Particular solutions in a convex quadrilateral

The vertices are A(0, 0), B(4, 0), C(3, 2) and D(1, 1), anticlockwise. Enclose the lowest eigenvalues of the continuum −∇² with hard walls.

Bounds are rounded outwards (lower ones down, upper ones up), and the relative error ε is rounded up.

In polar coordinates about a corner, with θ = 0 on the next side and continuous across the polygon, write [ν] = J_ν(2.36r) sin νθ. If ν is a multiple of 180°/angle, this vanishes on both adjacent sides. The sum u of the terms below solves −∇²u = 2.36²u exactly, and is fitted to be small on the walls. Every fit starts from an accurate finite-element estimate of the level.

corner | angle | terms | r, θ at (2.4, 0.8) | value there
A | 45° | 0.03[4] | 2.530, 18.4° | 0.010
B | 63.43° | 1.94[2.838] − 1.24[5.675] | 1.789, 36.9° | 0.873
C | 90° | 0.39[2] − 0.18[4] − 0.07[6] | 1.342, 36.9° | 0.167
D | 161.57° | 0.2[1.114] + 0.14[2.228] − 0.08[3.342] − 0.05[4.456] + 0.14[5.571] | 1.414, 126.9° | −0.052

side | u at its midpoint, corner by corner | proved bound on its size along the side
AB | −0.0489 + 0.0477 = −0.0012 | 0.0090
BC | −0.0060 + 0.0049 = −0.0011 | 0.0090
CD | 0.0060 − 0.0053 = 0.0007 | 0.015
DA | 0.036 − 0.039 = −0.003 | 0.021

On the disc of radius 0.8 about (2.4, 0.8), the angular mean of u is 0.998 J₀(2.36r), whose square integrates to 0.998²π×0.8²(J₀² + J₁²), with J₀ = 0.289 and J₁ = 0.581 at the rim. So ‖u‖ ≥ 0.918. Then ε = (wall maximum)√area/‖u‖ ≤ 0.021√4.5/0.918 ≤ 0.049, and Moler–Payne puts a level between 2.36²/(1 ± ε), in [5.30, 5.86]. It is λ₁, since finite elements prove λ₂ ≥ 10.0. Longer sums, with the wavenumber refitted, give:

terms | relative error ε | lower | upper | time
16 | 0.0033 | 5.543 | 5.581 | 90 ms
24 | 0.00014 | 5.5619 | 5.5635 | 0.1 s
32 | 4.9×10⁻⁶ | 5.562693 | 5.562749 | 0.1 s
40 | 8.8×10⁻⁷ | 5.5627158 | 5.5627257 | 0.2 s

With one corner left out and all 32 terms placed at the others, ε is 0.011 without D (ν = 1.114), 5.8×10⁻⁵ without A (ν = 4), 4.0×10⁻⁵ without B (ν = 2.838) and 2.8×10⁻⁵ without C (ν = 2).

Higher levels are enclosed in the same way, and numbered by finite-element bounds on their neighbours.

level | the one before ≤ | the next ≥ | ε, 40 terms | enclosure
2 | 5.57 | 15.2 | 6.0×10⁻⁶ | 10.16879 to 10.16892
3 | 10.2 | 16.4 | 1.7×10⁻⁵ | 15.42786 to 15.42840
4 | 15.5 | 22.3 | 1.4×10⁻⁵ | 16.75340 to 16.75388